Anisotropic chiral Rabi model: lowest level of a sector

A doublet (σz = ±1, σ₊ = σ₋† = |↑⟩⟨↓|) couples to untruncated oscillators a and b. In units of a's quantum,
H = a†a + b†b + 1.5σz + (aσ₊ + a†σ₋) + 0.2(b†σ₊ + bσ₋).
Enclose the lowest energy E among the states that H connects to |0,0,↓⟩ (no quanta in a, none in b).

Bounds are rounded outwards (lower ones down, upper ones up). Gaps, misses and percentage errors come from the printed numbers.

aσ₊ annihilates |0,0,↓⟩, and b†σ₊ and a†σ₋ alternately generate |0,0,↓⟩, |0,1,↑⟩, |1,1,↓⟩, |1,2,↑⟩, |2,2,↓⟩, …. In this chain d(n) = ⟨n|H|n⟩ and β(n) = ⟨n−1|H|n⟩², counting sites from 0.
|j,j,↓⟩: d(2j) = j + j − 1.5 = 2j − 1.5, β(2j) = j.
|j,j+1,↑⟩: d(2j+1) = j + (j+1) + 1.5 = 2j + 2.5, β(2j+1) = 0.04(j+1).
Thus d = −1.5, 2.5, 0.5, 4.5, 2.5, 6.5, 4.5, 8.5, … and β = 0, 0.04, 1, 0.08, 2, 0.12, 3, 0.16, ….

For any weight q > 0, a link can lower the energy by at most qψ(n)² + (β/q)ψ(n−1)², by a completed square. So H ≥ diag R, with R(n) = d(n) − q(n) − β(n+1)/q(n+1) and q(0) = 0. The weights q(2j) = 2j and q(2j+1) = 2(j+1) give
R(2j) = 2j − 1.5 − 2j − 0.02 = −1.52,
R(2j+1) = 2j + 2.5 − 2(j+1) − 0.5 = 0.
So R = −1.52, 0, −1.52, 0, −1.52, … and E ≥ R(0) = −1.52.

Now keep sites 0 to 3 exact. For the tail, q(2j) = 1.6j and q(2j+1) = 1.6(j+1) give
R(2j) = 2j − 1.5 − 1.6j − 0.025 = 0.4j − 1.525,
R(2j+1) = 2j + 2.5 − 1.6(j+1) − 0.625 = 0.4j + 0.275.
Beyond site 3, R(n) ≥ R(4) = −0.725 ≥ x = −1.5115, so there the pivots of H − x, eliminated inwards by p(n) = d(n) − x − β(n+1)/p(n+1), are at least q(n). From q(4) = 3.2, rounding down:
p(3): 6.0115 − 2/3.2 → 5.3865
p(2): 2.0115 − 0.08/5.3865 → 1.9966
p(1): 4.0115 − 1/1.9966 → 3.5106
p(0): 0.0115 − 0.04/3.5106 → 0.0001
All are positive, so E ≥ −1.5115. The state ψ = (100, −6, 3) has Σψ² = 10045 and Σdψ² = −15000 + 90 + 4.5 = −14905.5, and the links subtract 2(600√0.04 + 18√1) ≥ 276, so ⟨H⟩ ≤ (−14905.5 − 276)/10045 ≤ −1.5113.

The coupling lowers the level by S = d(0) − E ≈ 0.0114. Each row is a separate certificate, whose pivots keep more digits than the worked ones.
last site kept | lower (pivots) | upper (chain cut there) | gap/S | time
1 | −1.5119 | −1.5099 | 0.18 | 2 ms
2 | −1.511403 | −1.511382 | 0.0018 | 3 ms
3 | −1.5113943 | −1.5113930 | 1.1e-4 | 4 ms
4 | −1.5113940269 | −1.5113940202 | 5.9e-7 | 2 ms

The bound −1.52 misses by 75% of S, of which 57% is ⟨R⟩ − R(0) and 43% the dropped squares. Uncertified, ⟨a†a⟩ ≈ 8.13e-4, ⟨b†b⟩ ≈ 0.00405 and ⟨σz⟩ ≈ −0.994.

Second-order perturbation theory about site 0 gives −1.5 − 0.04/4 ≈ −1.510000, which is too high by 12% of S. Fourth order adds (0.04/4²)(0.04/4 − 1/2) ≈ −0.001225, and the sum, −1.511225, is too high by 1.5% of S.

With the couplings scaled by λ, new round weights, and the miss and S taken from each row's upper bound:
λ | bound from the least R | E | its miss/S
0.25 | −1.501250 | [−1.500630, −1.500629] | 99%
0.5 | −1.50500 | [−1.50258, −1.50257] | 95%
1.5 | −1.5450 | [−1.5311, −1.5310] | 45%
2 | −1.58000 | [−1.57709, −1.57708] | 3.8%
3 | −2.400 | [−2.077, −2.076] | 56%